19 free fermions in a dodecomino

· · A B · ·
C D E F G H
I J K L · ·

A to L are unit squares. Spinless fermions fill the lowest 19 levels λₙ of the continuum −∇² in their union, which has hard walls. Bound each level and the total energy. Which level is sin πx sin πy?

Bounds are rounded outwards (lower ones down, upper ones up). Gaps and percentages come from the printed bounds.

With area 12, the Li–Yau bound on the sum is 2π×19²/12 ≥ 189.0. Cutting the region into rectangles, and freeing each side that isn't entirely wall, lowers every level. A rectangle's levels are π² times the sum of (half-waves/length)² along x and y:

piece | size | hard on | levels/π²
ABEFKL | 2×3 | bottom, top | 0 + (1/3)² = 1/9; (1/2)² + (1/3)² = 13/36; 0 + (2/3)² = 4/9; (1/2)² + (2/3)² = 25/36; 0 + 1 = 1; 1 + (1/3)² = 10/9; (1/2)² + 1 = 5/4; 1 + (2/3)² = 13/9; 0 + (4/3)² = 16/9; 1 + 1 = 2; (1/2)² + (4/3)² = 73/36; too high: (3/2)² + (1/3)² = 85/36
CDIJ | 2×2 | left, bottom, top | (1/4)² + (1/2)² = 5/16; (3/4)² + (1/2)² = 13/16; (1/4)² + 1 = 17/16; (3/4)² + 1 = 25/16; (5/4)² + (1/2)² = 29/16; (1/4)² + (3/2)² = 37/16; too high: (5/4)² + 1 = 41/16
GH | 2×1 | right, bottom, top | (1/4)² + 1 = 17/16; (3/4)² + 1 = 25/16; too high: (5/4)² + 1 = 41/16

Hard partitions raise every level:

piece | size | levels/π²
ABEFKL | 2×3 | (1/2)² + (1/3)² = 13/36; (1/2)² + (2/3)² = 25/36; 1 + (1/3)² = 10/9; (1/2)² + 1 = 5/4; 1 + (2/3)² = 13/9; 1 + 1 = 2; (1/2)² + (4/3)² = 73/36; (3/2)² + (1/3)² = 85/36; (3/2)² + (2/3)² = 97/36; 1 + (4/3)² = 25/9; (1/2)² + (5/3)² = 109/36; too high: (3/2)² + 1 = 13/4
CDIJ | 2×2 | (1/2)² + (1/2)² = 1/2; (1/2)² + 1 = 5/4; 1 + (1/2)² = 5/4; 1 + 1 = 2; (1/2)² + (3/2)² = 5/2; (3/2)² + (1/2)² = 5/2; too high: 1 + (3/2)² = 13/4
GH | 2×1 | (1/2)² + 1 = 5/4; 1 + 1 = 2; too high: (3/2)² + 1 = 13/4

Crouzeix–Raviart levels μₙ on triangles of diameter at most h give 1/λₙ ≤ 1/μₙ + (0.1893h)² (Liu). This proves λ₂₁ ≥ 28.6, which lets the Lehmann–Goerisch method turn 20 piecewise polynomial Ritz functions into lower bounds. Level by level, there are four lower bounds and two upper ones:

n | ≥ cut | ≥ enclosing 6×3 box | ≥ Liu | ≥ Lehmann | ≤ Ritz | ≤ partitioned
1 | 1.09 | 1.37 | 2.42 | 2.43896 | 2.43897 | 3.57
2 | 3.08 | 2.19 | 4.10 | 4.11388 | 4.11390 | 4.94
3 | 3.56 | 3.56 | 6.29 | 6.31602 | 6.31603 | 6.86
4 | 4.38 | 4.66 | 7.33 | 7.38065 | 7.38068 | 10.97
5 | 6.85 | 5.48 | 9.88 | 9.94891 | 9.94893 | 12.34
6 | 8.01 | 5.48 | 10.45 | 10.51571 | 10.51573 | 12.34
7 | 9.86 | 6.85 | 11.96 | 12.02291 | 12.02292 | 12.34
8 | 10.48 | 7.95 | 12.27 | 12.33700 | 12.33701 | 12.34
9 | 10.48 | 8.77 | 13.26 | 13.34662 | 13.34665 | 14.26
10 | 10.96 | 10.14 | 15.34 | 15.47254 | 15.47259 | 19.74
11 | 12.33 | 10.96 | 15.80 | 15.89924 | 15.89926 | 19.74
12 | 14.25 | 10.96 | 18.10 | 18.23741 | 18.23744 | 19.74
13 | 15.42 | 11.24 | 19.29 | 19.48298 | 19.48304 | 20.02
14 | 15.42 | 12.33 | 19.60 | 19.73920 | 19.73921 | 23.31
15 | 17.54 | 14.25 | 21.63 | 21.85336 | 21.85348 | 24.68
16 | 17.88 | 14.25 | 23.06 | 23.32387 | 23.32402 | 24.68
17 | 19.73 | 14.53 | 24.21 | 24.48239 | 24.48275 | 26.60
18 | 20.01 | 16.72 | 25.32 | 25.60943 | 25.61003 | 27.42
19 | 22.82 | 17.82 | 26.45 | 26.75789 | 26.75893 | 29.89

Below, bracketing sums the cut and partitioned columns, and the finer Liu row and the last row sum theirs. The other rows are separate runs. Rows with a polynomial degree use Lehmann–Goerisch and Ritz, on meshes that are plain or graded towards the re-entrant corners. Liu's totals are compared with the last upper bound.

method | size | total ≥ | total ≤ | gap/upper | time
bracketing | 3 and 3 pieces | 224 | 326 | 31% | –
Liu, h = 0.35 | 540 edges | 256.9 | – | 11% | 60 ms
Liu, h = 0.088 | 9072 edges | 286.7 | – | 0.89% | 1.1 s
degree 2 | 157 functions | no bound, as Ritz value 20 is 28.95 | 300.5 | – | 8 ms
degree 3 | 379 functions | 284.6 | 290.0 | 1.9% | 40 ms
degree 3, graded | 685 functions | 287.1 | 289.6 | 0.86% | 60 ms
degree 5, graded | 2851 functions | 289.2789 | 289.2816 | 0.00093% | 0.2 s

The function sin πx sin πy vanishes on every grid line, so 2π² = 19.739… is an exact level. Only the enclosure of λ₁₄ contains it, so it is that level, and simple. It has 12 nodal domains, where Courant's theorem allows 14.